Lower bounds from smaller clusters, for an exciton on a neutral donor with hole mass 1 and electron masses 2 and 1 in a plane

Four point charges move in a continuous plane, with H = Σ pᵢ²/2mᵢ + Σᵢ<ⱼ qᵢqⱼ/rᵢⱼ and ħ = 1. Particles 1 to 4 have charges +1, −1, +1, −1 and masses ∞, 2, 1, 1. E is the bottom of the spectrum. Labels such as 12 name groups of particles. Bound E by splitting H.

Bounds are rounded outwards (lower ones down, upper ones up). Gaps, and percentages of them, come from the printed numbers.

If H is split into pieces, E is at least the sum of their ground energies. An attraction −g/r with kinetic energy νk²/2, where the momentum k is conjugate to the separation, has the ground energy −2g²/ν. An isolated pair has ν = 1/mᵢ + 1/mⱼ:
attracting pairs | g | ν | energy alone
12 | 1 | 0.5 | −4
14 | 1 | 1 | −2
23 | 1 | 1.5 | −4/3
34 | 1 | 2 | −1

Drop the repulsions (13, 24) and divide each particle's kinetic energy equally among its attractions. Rounded down, the pairs get ν₁₂ = 0.25; ν₁₄ = 0.5; ν₂₃ = 0.75; ν₃₄ = 1, so E ≥ −2[1/0.25 + 1/0.5 + 1/0.75 + 1/1] ≥ −16.667. Better, particle 2 gives all to 12; 3 gives 0.67 to 23 and 0.33 to 34; 4 gives 0.67 to 14 and 0.33 to 34. Then ν₁₂ = 0.5; ν₁₄ = ν₂₃ = 0.67; ν₃₄ = 0.66, and E ≥ −2[1/0.5 + 2 × 1/0.67 + 1/0.66] ≥ −13.001.

Any combination Σcₙpₙ with cⱼ − cᵢ = 1 (and c₁ = 0) is conjugate to the separation of i and j. A semidefinite program picks
k₁₂ = p₂ + 0.25p₃ + 0.05p₄, ν₁₂ = 0.462
k₁₄ = 0.02p₂ + 0.2p₃ + p₄, ν₁₄ = 0.776
k₂₃ = −0.19p₂ + 0.81p₃ + 0.13p₄, ν₂₃ = 0.919
k₃₄ = −0.04p₂ − 0.56p₃ + 0.44p₄, ν₃₄ = 1.049
To three decimals, Σνk² is 0.497p₂² + 0.992p₃² + 0.996p₄² + 0.001p₂·p₃ − 0.005p₂·p₄ − 0.001p₃·p₄, and twice the kinetic energy is 0.5p₂² + p₃² + p₄². Unrounded, the latter minus the former is positive semidefinite. So E ≥ −2[1/0.462 + 1/0.776 + 1/0.919 + 1/1.049] ≥ −10.990.

A triple can also keep part of a repulsion. Each takes a positive part of the kinetic form, which fixes its three ν (rounded here, with their shares of the isolated values; the rest of each is spent in triples that lack that pair). Its energy is at least inf (hφ)/φ for its Hamiltonian h and any φ > 0 (Barta). Here log φ is a polynomial of 255 terms in compactified distances, and Bernstein expansions verify the infimum. With optimized shares:
124: potential −0.57/r₁₂ − 0.84/r₁₄ + 0.86/r₂₄, with ν₁₂ = 0.2756 (55%), ν₁₄ = 0.5876 (59%), ν₂₄ = 0.6817 (45%). Its pair 14 alone would have −2.402, and the triple is above −2.4341.
123: potential −0.43/r₁₂ − 0.86/r₂₃ + 0.8/r₁₃, with ν₁₂ = 0.2229 (45%), ν₂₃ = 0.8207 (55%), ν₁₃ = 0.3044 (30%). Its pair 23 alone would have −1.802, and the triple is above −1.8306.
234: potential −0.14/r₂₃ − 0.41/r₃₄ + 0.14/r₂₄, with ν₂₃ = 0.3169 (21%), ν₃₄ = 0.6965 (35%), ν₂₄ = 0.0939 (6.3%). Its pair 34 alone would have −0.4827, and the triple is above −0.5229.
134: potential −0.16/r₁₄ − 0.59/r₃₄ + 0.2/r₁₃, with ν₁₄ = 0.2885 (29%), ν₃₄ = 0.9733 (49%), ν₁₃ = 0.2199 (22%). Its pair 34 alone would have −0.7153, and the triple is above −0.7326.
So E ≥ −2.4341 − 1.8306 − 0.5229 − 0.7326 ≥ −5.521.

From above, 200 correlated Gaussians give E ≤ −5.040, in ball arithmetic. Relative to that energy:
pieces | E ≥ | gap | seconds
pairs, equal shares | −16.667 | 231% | –
pairs, tuned shares | −13.001 | 158% | –
pairs, mixed momenta | −10.990 | 118% | 0.04
triples | −5.521 | 9.5% | 250
Thus −5.521 ≤ E ≤ −5.040, from the row for triples. Triples close 92% of the gap that pairs leave.

The rest is uncertified. The triples' own trial energies add up to −5.432, so up to about 19% of their gap comes from bounding them, and the rest from the splitting. With the repulsions dropped, the best triples would give about −10.5. In the Gaussian state the repulsion is 1.02 (13) and 1.09 (24), or 35% of the pairs' gap of 5.950. Each triple's mean in that state exceeds its bound. The last column is the loss, relative to |E|, of the best splitting without that triple and its copies.
triple | mean | excess, over all copies | loss without it
124 | −2.2720 | 0.1621 | 23%
123 | −1.6676 | 0.1630 | 21%
234 | −0.4467 | 0.0762 | 3.5%
134 | −0.6542 | 0.0784 | 3.0%

The relaxations' optimal ⟨1/r⟩, beside the Gaussian state's:
pairs | coupling | pairs' optimum | triples' optimum | Gaussians
12 | −1 | 8.66 | 6.9 | 7.74
13 | +1 | dropped | 1.3 | 1.02
14 | −1 | 5.15 | 2.3 | 1.33
23 | −1 | 4.35 | 2.0 | 1.13
24 | +1 | dropped | 1.3 | 1.09
34 | −1 | 3.81 | 2.2 | 1.99